Which excitation classes a density-matrix bound needs: 2-azabutadiene (H₂CCHNCH₂), (8e, 7o)

The model geometry is C1, with these bond lengths in Å: C1–C2 1.33; C2–N 1.37; C3–N 1.25; C1–H1 1.07; C1–H2 1.08; C2–H3 1.08; C3–H4 1.08; C3–H5 1.09. Angles: N–C2–C1 125°, C3–N–C2 124°, H3–C2–C1 122°, H1–C1–C2 122°, H2–C1–C2 121°, H4–C3–N 118°, H5–C3–N 124°. Dihedrals: C3–N–C2–C1 52°, N–C2–C1–H1 172°, H2–C1–C2–N −4°, H4–C3–N–C2 −176°, H5–C3–N–C2 5°, H3–C2–C1–H1 0°. H is the Coulomb Hamiltonian of 8 electrons in the 7 natural orbitals of a singlet CASSCF/def2-SVP solution, with 11 inner orbitals kept full. This finite model is defined by its integrals in double precision, and its lower bounds say nothing about the continuum.

Orbitals (main atomic weights):
1: on N; N 2s 50%, N 2p 36%
2: σ(C3–N); N 2p 51%, C3 2p 31%
3: π(C3–N); N 2p 47%, C3 2p 32%
4: π(C1–C2); C1 2p 46%, C2 2p 32%
5: π*(C1–C2); C1 2p 37%, C2 2p 30%, C3 2p 21%
6: π*(C–N); N 2p 36%, C3 2p 33%, C2 2p 20%
7: σ*(C3–N); C3 2p 29%, N 2p 25%, C3 2s 23%

The determinant Φ with occupations |2222000⟩ lies at −170.7774 hartree. E is H's lowest singlet eigenvalue, in millihartree (mEh) from there, and −E will be called the correlation energy. If operators are sorted by whether each index is filled or empty in Φ, which classes tighten the lower bound?

Energy bounds are rounded outwards (lower ones down, upper ones up). The gaps and percentages that follow come from the printed numbers.

⟨H⟩ is linear in the one- and two-electron density matrices (the moments), so its minimum under conditions that every state obeys is a lower bound, here certified in interval arithmetic. The minimizing moments are called the optimum. With annihilators a, occupations n = a†a and their total N, ⟨B†B⟩ ≥ 0 for any linear combination B of monomials aa (D), a†a† (Q) or a†a (G). For aaa (T1) or a†aa (T2), the three-electron terms cancel in ⟨B†B + BB†⟩ ≥ 0. The moments are spin-invariant, and obey the sum rules ⟨X(N − 8)⟩ = ⟨XS_z⟩ = 0 for X = 1 or a†a.

Full CI (490 singlet functions) gives a state Ψ with the leading weights |2222000⟩ 0.917, |2220200⟩ 0.022, |2211110⟩ 0.016, |2202020⟩ 0.0082, |2112011⟩ 0.0046, |2220110⟩ 0.0045 and occupations 1.997, 1.983, 1.935, 1.915, 0.088, 0.064, 0.018. Ψ proves E ≤ −93.2797 and is numerically exact, so a lower bound's gap to that is its own slack. DQG gives E ≥ −98.83 in 0.3 s, a gap of 5.5503 mEh, or 6.0% of the correlation energy.

Write o for an annihilator on the filled orbitals 1, 2, 3 and 4, and v for one on the empty 5, 6 and 7. The column Φ has ⟨B†B⟩, or ⟨B†B + BB†⟩, in Φ for a monomial B on distinct spin orbitals. Moments are uncertified. Barring one class of monomials from the B of DQG gives:
class | monomials | Φ | E ≥ without it | factor on the gap
oo (D) | C(8,2) = 28 | 1 | −100.10 | ×1.23
ov (D) | 8×6 = 48 | 0 | −99.06 | ×1.04
vv (D) | C(6,2) = 15 | 0 | −100.10 | ×1.23
o†o† (Q) | C(8,2) = 28 | 0 | −104.25 | ×1.98
o†v† (Q) | 8×6 = 48 | 0 | −101.31 | ×1.45
v†v† (Q) | C(6,2) = 15 | 1 | −102.91 | ×1.74
o†o (G) | 8×8 = 64 | 0 | −122.5 | ×5.26
o†v (G) | 8×6 = 48 | 0 | −284.4 | ×34.4
v†o (G) | 6×8 = 48 | 1 | −279.1 | ×33.5
v†v (G) | 6×6 = 36 | 0 | −119.2 | ×4.67

Without vv, the optimum violates D, for example on orbitals 1 [on N], 2 [σ(C3–N)] and 7 [σ*(C3–N)]. Take B₁ = a₁↓a₁↑, B₂ = a₂↓a₂↑ and B₃ = a₇↓a₇↑.
rounded mean of | Ψ | optimum
B₁†B₁ = n₁↑n₁↓ | 0.99772 | 0.99581
B₂†B₂ = n₂↑n₂↓ | 0.98663 | 0.98533
B₃†B₃ = n₇↑n₇↓ | 0.00374 | 0.00525
B₁†B₂ = a†₁↑a†₁↓a₂↓a₂↑ | 0.00082 | 0.00247
B₁†B₃ = a†₁↑a†₁↓a₇↓a₇↑ | −0.00841 | −0.02713
B₂†B₃ = a†₂↑a†₂↓a₇↓a₇↑ | −0.05705 | −0.06843
For B = B₁ + 2B₂ + 28B₃, the last column gives ⟨B†B⟩ = 0.99581 + 4×0.98533 + 784×0.00525 + 4×0.00247 − 56×0.02713 − 112×0.06843 = −0.12043, against 1.01912 in Ψ.

Without o†o†, the optimum violates Q, for example on orbitals 1 [on N] and 6 [π*(C–N)]. Take B₁ = a†₆↑a†₆↓ and B₂ = a†₁↑a†₁↓.
rounded mean of | Ψ | optimum
B₁†B₁ = (1−n₆↑)(1−n₆↓) = 1 − n₆↑ − n₆↓ + n₆↑n₆↓ | 0.952 | 0.950
B₂†B₂ = (1−n₁↑)(1−n₁↓) = 1 − n₁↑ − n₁↓ + n₁↑n₁↓ | 0.001 | −0.002
B₁†B₂ = a₆↓a₆↑a†₁↑a†₁↓ = a†₁↑a†₁↓a₆↓a₆↑ | −0.026 | −0.062
The last column's −0.002 for B₂ is already impossible, and the cross term makes it worse. For B = B₁ + 9B₂, ⟨B†B⟩ = 0.950 − 81×0.002 − 18×0.062 = −0.328, against 0.565 in Ψ.

Without o†v, the optimum violates G, for example on orbitals 2 [σ(C3–N)], 3 [π(C3–N)], 4 [π(C1–C2)], 5 [π*(C1–C2)], 6 [π*(C–N)] and 7 [σ*(C3–N)]. Take B₁ = a†₅↑a₃↑, B₂ = a†₄↑a₆↑ and B₃ = a†₂↑a₇↑.
rounded mean of | Ψ | optimum
B₁†B₁ = n₃↑(1−n₅↑) = n₃↑ − n₃↑n₅↑ | 0.939 | 0.920
B₂†B₂ = (1−n₄↑)n₆↑ = n₆↑ − n₄↑n₆↑ | 0.014 | 0.064
B₃†B₃ = (1−n₂↑)n₇↑ = n₇↑ − n₂↑n₇↑ | 0.008 | 0.058
B₁†B₂ = a†₃↑a₅↑a†₄↑a₆↑ = a†₃↑a†₄↑a₆↑a₅↑ | −0.016 | −0.234
B₁†B₃ = a†₃↑a₅↑a†₂↑a₇↑ = −a†₂↑a†₃↑a₇↑a₅↑ | 0.019 | 0.189
B₂†B₃ = a†₆↑a₄↑a†₂↑a₇↑ = −a†₂↑a†₆↑a₇↑a₄↑ | −0.006 | 0.003
For B = B₁ + 2B₂ − 2B₃, the last column gives ⟨B†B⟩ = 0.920 + 4×0.064 + 4×0.058 − 4×0.234 − 4×0.189 − 8×0.003 = −0.308, against 0.935 in Ψ.

Now add one three-index class to DQG. An eigenvalue is the least value of a condition's mean square over B with coefficients of norm 1, here at the DQG optimum (– if above −10⁻⁵).
class | monomials | Φ | eigenvalue | E ≥ | gap closed
ooo (T1) | C(8,3) = 56 | 1 | – | −98.83 | 0%
oov (T1) | C(8,2)×6 = 168 | 0 | −0.0030 | −97.42 | 25%
ovv (T1) | 8×C(6,2) = 120 | 0 | −0.0024 | −98.40 | 7.7%
vvv (T1) | C(6,3) = 20 | 1 | – | −98.83 | 0%
o†oo (T2) | 8×C(8,2) = 224 | 0 | −0.00071 | −98.76 | 1.3%
o†ov (T2) | 8×8×6 = 384 | 0 | −0.0029 | −97.37 | 26%
o†vv (T2) | 8×C(6,2) = 120 | 1 | – | −98.83 | 0%
v†oo (T2) | 6×C(8,2) = 168 | 1 | – | −98.83 | 0%
v†ov (T2) | 6×8×6 = 288 | 0 | −0.0029 | −97.61 | 22%
v†vv (T2) | 6×C(6,2) = 90 | 0 | −0.00074 | −98.83 | 0%

Within o†ov, the DQG optimum violates T2, for example on orbitals 2 [σ(C3–N)], 4 [π(C1–C2)] and 7 [σ*(C3–N)]. Take B₁ = a†₄↓a₇↓a₂↑ and B₂ = a†₄↑a₇↑a₂↑ (braces are anticommutators).
rounded mean of | Ψ | DQG
{B₁†, B₁} = n₂↑(1−n₄↓)n₇↓ + (1−n₂↑)n₄↓(1−n₇↓) = n₄↓ − n₂↑n₄↓ + n₂↑n₇↓ − n₄↓n₇↓ | 0.00435 | 0.00320
{B₂†, B₂} = n₂↑(1−n₄↑)n₇↑ + (1−n₂↑)n₄↑(1−n₇↑) | 0.00091 | 0.00003
{B₁†, B₂} = −[n₂↑ + (1−n₂↑)]a†₄↑a†₇↓a₇↑a₄↓ = −a†₄↑a†₇↓a₇↑a₄↓ | −0.00020 | −0.00124
In the last column the cross term's size exceeds the Cauchy–Schwarz limit √(0.00320×0.00003) = 0.00031. For B = B₁ + 2B₂, ⟨B†B + BB†⟩ = 0.00320 + 4×0.00003 − 4×0.00124 = −0.00164, against 0.00719 in Ψ. Alone, this 2×2 block gains next to nothing.

Two classes in the same B also bring their cross terms. The best six of the 21 pairs within T1 or T2:
pair | their separate shares | E ≥ | gap closed
o†oo with v†ov | 1.3% and 22% | −95.91 | 53%
o†ov with v†vv | 26% and 0% | −95.99 | 51%
o†ov with v†ov | 26% and 22% | −96.10 | 49%
oov with ovv | 25% and 7.7% | −96.33 | 45%
o†ov with v†oo | 26% and 0% | −96.57 | 41%
o†vv with v†ov | 0% and 22% | −96.94 | 34%

Across o†oo and v†ov, the DQG optimum violates T2, for example on orbitals 2 [σ(C3–N)], 3 [π(C3–N)], 4 [π(C1–C2)] and 7 [σ*(C3–N)]. Take B₁ = a†₃↓a₃↑a₂↑, B₂ = a†₄↓a₄↑a₂↑ and B₃ = a†₇↓a₇↑a₂↑.
rounded mean of | Ψ | DQG
{B₁†, B₁} = n₂↑n₃↑(1−n₃↓) + (1−n₂↑)(1−n₃↑)n₃↓ = n₃↓ + n₂↑n₃↑ − n₂↑n₃↓ − n₃↑n₃↓ | 0.0122 | 0.0113
{B₂†, B₂} = n₂↑n₄↑(1−n₄↓) + (1−n₂↑)(1−n₄↑)n₄↓ | 0.0104 | 0.0088
{B₃†, B₃} = n₂↑n₇↑(1−n₇↓) + (1−n₂↑)(1−n₇↑)n₇↓ | 0.0010 | 0.0000
{B₁†, B₂} = [n₂↑ + (1−n₂↑)]a†₃↑a†₄↓a₄↑a₃↓ = a†₃↑a†₄↓a₄↑a₃↓ | −0.0091 | −0.0077
{B₁†, B₃} = [n₂↑ + (1−n₂↑)]a†₃↑a†₇↓a₇↑a₃↓ = a†₃↑a†₇↓a₇↑a₃↓ | 0.0009 | 0.0013
{B₂†, B₃} = [n₂↑ + (1−n₂↑)]a†₄↑a†₇↓a₇↑a₄↓ = a†₄↑a†₇↓a₇↑a₄↓ | 0.0002 | 0.0012
For B = B₁ + B₂ − 2B₃, the last column gives ⟨B†B + BB†⟩ = 0.0113 + 0.0088 + 4×0.0000 − 2×0.0077 − 4×0.0013 − 4×0.0012 = −0.0053, against 0.0040 in Ψ. Alone, this 3×3 block gives E ≥ −98.73, closing 1.8% of the gap.

Across o†ov and v†vv, the DQG optimum violates T2, for example on orbitals 2 [σ(C3–N)], 3 [π(C3–N)], 5 [π*(C1–C2)], 6 [π*(C–N)] and 7 [σ*(C3–N)]. Take B₁ = a†₂↓a₇↑a₃↑, B₂ = a†₇↓a₇↑a₅↑ and B₃ = a†₇↓a₇↑a₆↑.
rounded mean of | Ψ | DQG
{B₁†, B₁} = (1−n₂↓)n₃↑n₇↑ + n₂↓(1−n₃↑)(1−n₇↑) = n₂↓ − n₂↓n₃↑ − n₂↓n₇↑ + n₃↑n₇↑ | 0.0312 | 0.0315
{B₂†, B₂} = n₅↑n₇↑(1−n₇↓) + (1−n₅↑)(1−n₇↑)n₇↓ | 0.0044 | 0.0034
{B₃†, B₃} = n₆↑n₇↑(1−n₇↓) + (1−n₆↑)(1−n₇↑)n₇↓ | 0.0035 | 0.0021
{B₁†, B₂} = [n₇↑ + (1−n₇↑)]a†₃↑a†₇↓a₅↑a₂↓ = a†₃↑a†₇↓a₅↑a₂↓ | 0.0050 | 0.0053
{B₁†, B₃} = [n₇↑ + (1−n₇↑)]a†₃↑a†₇↓a₆↑a₂↓ = a†₃↑a†₇↓a₆↑a₂↓ | 0.0053 | 0.0056
{B₂†, B₃} = [n₇↑(1−n₇↓) − (1−n₇↑)n₇↓]a†₅↑a₆↑ = (n₇↑ − n₇↓)a†₅↑a₆↑ | −0.0010 | −0.0020
For B = B₁ − 2B₂ − 3B₃, the last column gives ⟨B†B + BB†⟩ = 0.0315 + 4×0.0034 + 9×0.0021 − 4×0.0053 − 6×0.0056 − 12×0.0020 = −0.0148, against 0.0165 in Ψ. Alone, this 3×3 block gives E ≥ −98.68, closing 2.7% of the gap.

From the best pair, classes are added according to the eigenvalue that they expose at the last optimum.
added | eigenvalue | spin-adapted operators | E ≥ | gap over −E | DQG gap closed | seconds
o†oo, v†ov | −0.0047 | 196 | −95.91 | 2.8% | 53% | 0.6
o†vv | −0.0037 | 244 | −94.920 | 1.8% | 70% | 0.7
v†vv | −0.0018 | 280 | −94.567 | 1.4% | 77% | 0.9
o†ov | −0.0020 | 424 | −93.770 | 0.53% | 91% | 2.8
v†oo | −0.00014 | 490 | −93.4315 | 0.16% | 97% | 4.1
ooo, oov, ovv, vvv | not calculated | 637 | −93.4297 | 0.16% | 97% | 4.4

With 31% of the operators, o†oo and v†ov bring 54% of what all of T1 and T2 bring.